Delsarte–Yudin bounds for 32 pure states on ℂP² with the flat-topped repulsion exp(−(r/0.8)⁴)

N = 32 pure states of a system with 3 levels act as classical particles. Unit vectors x and y have the distance r = √(1 − |⟨x,y⟩|²). The energy E sums exp(−(r/0.8)⁴) over all 496 pairs, and E₀ is its minimum. Particles may coincide.

Bounds are rounded outwards (lower ones down, upper ones up). Gaps and the slack on the trial come from the printed bounds.

Write exp(−(r/0.8)⁴) as f(t), with t = |⟨x,y⟩|². The zonal polynomials of ℂP² are P₁ = (3t − 1)/2, P₂ = (10t² − 8t + 1)/3, P₃ = (35t³ − 45t² + 15t − 1)/4, P₄ = (126t⁴ − 224t³ + 126t² − 24t + 1)/5, P₅ = (462t⁵ − 1050t⁴ + 840t³ − 280t² + 35t − 1)/6, … By the addition theorem, each structure factor S_k = 1 + (1/16) Σ_pairs P_k(t) is a sum of squares. For h = Σ c_k P_k,
E = 512 c₀ − 16 h(1) + Σ_pairs (f − h) + 16 Σ_(k≥1) c_k S_k,
so E₀ ≥ 512 c₀ − 16 h(1) if h ≤ f and c₁, c₂, … ≥ 0. Numerically f = 0.374 + 0.707 P₁ + 0.114 P₂ − 0.159 P₃ − 0.0505 P₄ + 0.00964 P₅ + 0.00539 P₆ + … The negative P₃ term rules out h = f.

Linear programs find h, and interval arithmetic proves h ≤ f. The dual optimum (uncertified) gives a particle w partners at each contact point t, and its first negative S_k shows the least degree worth trying next.
degree | t (w) with w ≥ 0.01 | f(t) | lower bound | next S_k ≤ −0.002 (k ≤ 20) | seconds
1 | 0.283 (29.7), 1 (1.3) | 0.285, 1 | 155.641 | S₂ = −2.3 | 0.02
2 | 0.25 (28.4), 1 (2.6) | 0.253, 1 | 156.155 | – | 0.04

The best of 300 descents puts the particles on 9 sites, to within r = 0.02: 5 sites holding 4 and 4 sites holding 3. Between sites t runs from 0.215 to 0.281. Its S_k start 0.0087, 0.16, 7.0, 2.8, 2.4, 5.0. Its verified energy gives 156.155 ≤ E₀ ≤ 156.477. Random positions average 185.48, so the correlation energy (the amount that the upper bound saves) is 29.00. Relative to the correlation energy, the gap is 2.9% at degree 1 and 1.1% at 2.

A short certificate is exactly
h = 0.33619 + 0.6365 P₁ + 0.0273 P₂,
with h ≤ f proved on 11 subintervals. It has h(1) = 0.99999 against f(1) = 1, so E₀ ≥ 156.129. Its slack on the trial is 0.348. From unrounded values, the S_k supply 45.6% of that, including S₁ (25.6%) and S₂ (20.0%). The table shares out the rest, assigning the trial's pairs to the nearest local minimum of f − h.
t | P₁, P₂ | f | h | pairs | share of slack
0.25 | −0.125, −0.125 | 0.25327 | 0.25322 | 454 | 54.3%
1 | 1, 1 | 1.00000 | 0.99999 | 42 | 0.1%

The same h gives E₀ ≥ 0.168095N² − 0.499995N for every N.
N | lower | trial's sites × occupancy | upper
30 | 136.285 | 3×4 + 6×3 | 136.617
31 | 146.039 | 4×4 + 5×3 | 146.398
32 | 156.129 | 5×4 + 4×3 | 156.477
33 | 166.555 | 6×4 + 3×3 | 166.860
34 | 177.317 | 7×4 + 2×3 | 177.574

Must particles come close? If all pairs have r ≥ r₀, h ≤ f is only needed there, and degree 20 gives E ≥ 156.173 for r₀ = 0.02, E ≥ 156.264 for r₀ = 0.05 and E ≥ 156.592 for r₀ = 0.1. The last exceeds the upper bound, so every ground state has a pair with r < 0.1.